Ising model on the simple cubic lattice, with J₁, J₃, J₅ and h

The infinite simple cubic lattice consists of the integer points (x, y, z), with metric R² = x² + y² + z². Each site has a spin σ = ±1, and H = Σ J σᵢσⱼ − Σ h σᵢ, counting each pair once, with couplings labelled by symmetry class.

class | R² | example | pairs per site
1 | 1 | (0,0,0) to (1,0,0) | 3
3 | 3 | (0,0,0) to (1,1,1) | 4
5 | 5 | (0,0,0) to (2,1,0) | 12

Bound the ground-state energy per site, E₀, for (J₁, J₃, J₅, h) = (3, −2, 1, 15), (3, −1, 1, 1), (10, −1, −1, 7), (−5, 5, 1, 3) and (5, 1, −1, 24).

With spatial averages M = ⟨σ⟩ and C = ⟨σᵢσⱼ⟩, the energy per site is E = 3J₁C₁ + 4J₃C₃ + 12J₅C₅ − hM. An inequality that holds in every state of a small cluster can be averaged over all the cluster's symmetry images. That makes it a linear constraint on these moments in any configuration, periodic or not. Below, a, b, c, … are the values on a cluster's sites, in order, and brackets give the classes of their pairs. Each step adds a constraint that the last optimum violates, and minimizes E again. The steps were picked from a wider search, with the final certificate known.

For (3, −2, 1, 15), E = −15M + 9C₁ − 8C₃ + 12C₅. Term by term, E ≥ −44 at the moments (M, C₁, C₃, C₅) = (1, −1, 1, −1).
On the pair a (0,0,0), b (2,1,0) [in class 5], L₁ = ⟨(1−a)(1−b)⟩ = 1 − 2M + C₅ ≥ 0. It was −2 at the last optimum; now linear programming gives E ≥ −29 at (0, −1, 1, −1).
On the tetrahedron a (1,1,0), b (0,0,1), c (0,0,0), d (1,0,0) [bc, cd, da in class 1; ab in 3], one of a = b, b ≠ c, c ≠ d, d ≠ a must fail. Their failure rates obey (1 − C₃)/2 + 3(1 + C₁)/2 ≥ 1, or L₂ = 2 + 3C₁ − C₃ ≥ 0. It was −2; now E ≥ −23 at (0, −1/3, 1, −1).
On the tetrahedron a (1,1,0), b (0,0,1), c (2,0,0), d (0,−1,0) [ab in 3; bc, cd, da in 5], one of a = b, b ≠ c, c ≠ d, d ≠ a must fail. Their failure rates obey (1 − C₃)/2 + 3(1 + C₅)/2 ≥ 1, or L₃ = 2 − C₃ + 3C₅ ≥ 0. It was −2; now E ≥ −20 at (1/3, −1/3, 1, −1/3).
On a (0,0,0), b (1,0,0), c (0,1,0), d (0,0,1), e (1,1,1) [ab, ac, ad in 1; bc, bd, be, cd, ce, de in a further class 2, with R² = 2; ae in 3], ⟨(2a+b+c+d−e−1)²⟩ = 9 − 8M + 12C₁ − 4C₃ ≥ 1, as the sum is odd, so L₄ = 2 − 2M + 3C₁ − C₃ ≥ 0. It was −2/3; now E ≥ −18 at (1/3, −1/9, 1, −1/3).
On a (0,0,−1), b (2,0,0), c (0,1,0), d (1,2,0), e (1,1,1) [ac, cd, ce, de in 2; be in 3; ab, bc, bd in 5; ad, ae in a further class 6, with R² = 6], ⟨(a+2b+c+d−e−1)²⟩ = 9 − 8M − 4C₃ + 12C₅ ≥ 1, so L₅ = 2 − 2M − C₃ + 3C₅ ≥ 0. It was −2/3; now E ≥ −31/2 at (1/2, 0, 1, 0).
The certificate is E + 31/2 = (3/4)L₁ + 3L₄ + (15/4)L₅ + (5/4)(1 − C₃), in which no term is negative. From above, a search of periodic cells suggests σ = −1 only at (0,0,0), with periods (1,1,1), (1,−1,1), (−1,1,1) (4-site cell). Per cell 6 of 12, 0 of 16 and 24 of 48 pairs are antiparallel, which matches the optimum, so E₀ = −31/2.
Relative to the ordering energy (a uniformly random configuration’s energy minus this one’s), 31/2, the gap went 184%, 87%, 48%, 29%, 16%, 0, and dropping one constraint reopens it to 3.2% (L₁), 19% (L₄) or 16% (L₅). For general couplings the multipliers are (3h − 6J₁ − 24J₅)/4 on L₁, J₁ on L₄, (2J₁ + 24J₅ − h)/4 on L₅ and (h − 6J₁ − 16J₃ − 24J₅)/4 on (1 − C₃). Varying h alone, the proof holds for 14 ≤ h ≤ 30. Below 14 the structure is beaten by σ = −1 only where y + z ≡ 0 mod 2 (2-site cell), with moments (0, −1/3, 1, −1/3).

For (3, −1, 1, 1), E = −M + 9C₁ − 4C₃ + 12C₅. With L₁ to L₅, E ≥ −17 at (0, −1, −1, −1).
The certificate is E + 17 = (1/2)L₁ + 3L₂ + L₃ + (17/2)(1 + C₅). Take σ = −1 only where x + y + z ≡ 0 mod 2 (2-site cell, rock-salt order). Per cell 6 of 6, 8 of 8 and 24 of 24 pairs are antiparallel, which matches the optimum, so E₀ = −17.
Relative to the ordering energy, 17, dropping one constraint reopens the gap to 5.9% (L₃). Dropping just L₁ or L₂ costs nothing. The simpler choice of σ = +1 everywhere has moments (1, 1, 1, 1), so the certificate's nonzero terms are L₂ = 4, L₃ = 4 and 1 + C₅ = 2, and it lies 3·4 + 4 + (17/2)·2 = 33 above the lower bound.

For (10, −1, −1, 7), E = −7M + 30C₁ − 4C₃ − 12C₅. With L₁ to L₅, E ≥ −38 at (0, −1, −1, 1).
On the parallelogram a (1,1,0), b (−1,0,0), c (0,0,0), d (0,1,0) [bc, cd, da in 1; ab in 5], one of a = b, b ≠ c, c ≠ d, d ≠ a must fail. Their failure rates obey (1 − C₅)/2 + 3(1 + C₁)/2 ≥ 1, or L₆ = 2 + 3C₁ − C₅ ≥ 0. It was −2; now E ≥ −26 at (0, −1/3, 1, 1).
On a (−1,−1,0), b (0,0,0), c (1,0,0), d (0,1,0) [bc, bd in 1; ab, cd in 2; ac, ad in 5], ⟨(b+c+d−a−1)²⟩ = 5 − 4M + 4C₁ − 4C₅ ≥ 1, so L₇ = 1 − M + C₁ − C₅ ≥ 0. It was −1/3; now E ≥ −71/3 at (−1/3, −1/3, 1, 1).
On a (0,1,0), b (0,0,0), c (1,2,0), d (2,0,0) [ab in 1; bc, cd, da in 5], one of a ≠ b, b = c, c = d, d = a must fail. Their failure rates obey (1 + C₁)/2 + 3(1 − C₅)/2 ≥ 1, or L₈ = 2 + C₁ − 3C₅ ≥ 0. It was −4/3; now E ≥ −23 at (0, −1/2, 1/2, 1/2).
On a (0,0,−1), b (0,−1,0), c (−1,0,0), d (0,0,0), e (1,1,0), f (1,0,1) [ad, bd, cd in 1; ab, ac, bc, de, df, ef in 2; ae, bf in 3; af, be, ce, cf in 5], ⟨(a+b+c+2d−e−f)²⟩ = 9 + 12C₁ − 4C₃ − 8C₅ ≥ 1, so L₉ = 2 + 3C₁ − C₃ − 2C₅ ≥ 0. It was −1; now E ≥ −21 at (1/5, −3/5, −1/5, 1/5).
On a (0,0,0), b (1,0,0), c (2,0,0), d (0,1,0), e (1,1,0), add these lines, whose means follow the arrows:
  −(a + b + d + e) → −4M
  2bc + ab + ad + be + de → 6C₁
  −2cd → −2C₅
  ae − bd → 0, in class 2
Over 2⁵ states the least sum is −4, so L₁₀ = 2 − 2M + 3C₁ − C₅ ≥ 0. It was −2/5; now E ≥ −20 at (0, −2/3, 0, 0).
The certificate is E + 20 = L₄ + (7/2)L₆ + 3L₉ + (5/2)L₁₀. Take σ = −1 only where 2x + 2y + z ≡ 0, 1 mod 4 (4-site cell). Per cell 10 of 12, 8 of 16 and 24 of 48 pairs are antiparallel, which matches the optimum, so E₀ = −20.
Relative to the ordering energy, 20, the gap went 90%, 30%, 18%, 15%, 5.0%, 0, and dropping one constraint reopens it to 13% (L₆), 15% (L₉) or 5.0% (L₁₀). Dropping just L₄ costs nothing. For general couplings the multipliers are (J₁ − 4J₃ + 12J₅)/2 on L₄, (3J₁ + 4J₃ + 12J₅ − h)/2 on L₆, (−J₁ − 4J₃ − 12J₅)/2 on L₉ and (4J₃ + h − J₁ − 12J₅)/2 on L₁₀. Varying h alone, the proof holds for 2 ≤ h ≤ 14.

For (−5, 5, 1, 3), E = −3M − 15C₁ + 20C₃ + 12C₅. With L₁ to L₁₀, E ≥ −47 at (0, 1, −1, −1).
On a (0,−1,0), b (−1,0,0), c (0,0,0), d (1,0,1), e (0,1,1) [ac, bc in 1; ab, cd, ce, de in 2; ad, be in 3; ae, bd in 5], ⟨(a+b−c+d+e)²⟩ = 5 − 4C₁ + 4C₃ + 4C₅ ≥ 1, so L₁₁ = 1 − C₁ + C₃ + C₅ ≥ 0. It was −2; now E ≥ −26 at (1, 1, −1, 1).
On (0,0,0), (1,1,1) [in class 3], L₁₂ = ⟨(1−a)(1−b)⟩ = 1 − 2M + C₃ ≥ 0. It was −2; now E ≥ −23 at (0, 1, −1, 1).
On the tetrahedron a (1,1,0), b (0,−1,0), c (2,0,0), d (0,0,1) [da in 3; ab, bc, cd in 5], one of a = b, b = c, c = d, d ≠ a must fail. Their failure rates obey 3(1 − C₅)/2 + (1 + C₃)/2 ≥ 1, or L₁₃ = 2 + C₃ − 3C₅ ≥ 0. It was −2; now E ≥ −21 at (0, 1/3, −1, 1/3).
The certificate is E + 21 = 15L₁₁ + (3/2)L₁₂ + L₁₃ + (5/2)(1 + C₃). Take σ = −1 only where z ≡ 0 mod 2 (2-site cell). Per cell 2 of 6, 8 of 8 and 8 of 24 pairs are antiparallel, which matches the optimum, so E₀ = −21.
Relative to the ordering energy, 21, the gap went 124%, 24%, 9.5%, 0, and dropping one constraint reopens it to 124% (L₁₁), 9.5% (L₁₂) or 9.5% (L₁₃). As M = −(1/2)L₁₂ + (1/2)(1 + C₃), any configuration within ε of E₀ has −(1/3)ε ≤ M ≤ (1/5)ε.

For (5, 1, −1, 24), E = −24M + 15C₁ + 4C₃ − 12C₅. With L₁ to L₁₃, E ≥ −19 at (3/5, −1/5, 1/5, 1/5).
On (0,0,0), (1,0,0) [in class 1], L₁₄ = ⟨(1−a)(1−b)⟩ = 1 − 2M + C₁ ≥ 0. It was −2/5; now E ≥ −55/3 at (1/3, −1/3, −1/3, 1/3).
On a (0,0,−1), b (1,−1,0), c (0,0,0), d (2,0,0), e (0,1,0), f (1,1,0), g (0,0,1) [ac, ce, cg, ef in 1; ae, bc, bd, cf, df, eg in 2; ab, af, bg, fg in 3; ag, bf, cd in a further class 4, with R² = 4; ad, be, de, dg in 5], ⟨(a+b+c−2d+e+f+g−1)²⟩ = 11 − 8M + 8C₁ + 8C₃ − 10C₅ ≥ 1, so L₁₅ = 5 − 4M + 4C₁ + 4C₃ − 5C₅ ≥ 0. It was −2/3; now E ≥ −127/7 at (3/7, −1/7, −1/7, 3/7).
On a cluster of 16 sites, optimized weights (not listed), checked on all 2¹⁶ states, give L₁₆ = 293 − 350M + 245C₁ + 96C₃ − 284C₅ ≥ 0. It was −192/7; now E ≥ −17 at (1, 1, 1, 1).
The certificate is E + 17 = (1/6)L₇ + (37/8)L₁₄ + (1/24)L₁₆. Take σ = +1 everywhere. Per cell 0 of 3, 0 of 4 and 0 of 12 pairs are antiparallel, which matches the optimum, so E₀ = −17.
Relative to the ordering energy, 17, the gap went 12%, 7.8%, 6.7%, 0, and dropping one constraint reopens it to 0.16% (L₇), 11% (L₁₄) or 6.7% (L₁₆).

The searches whose results were kept took 3 s.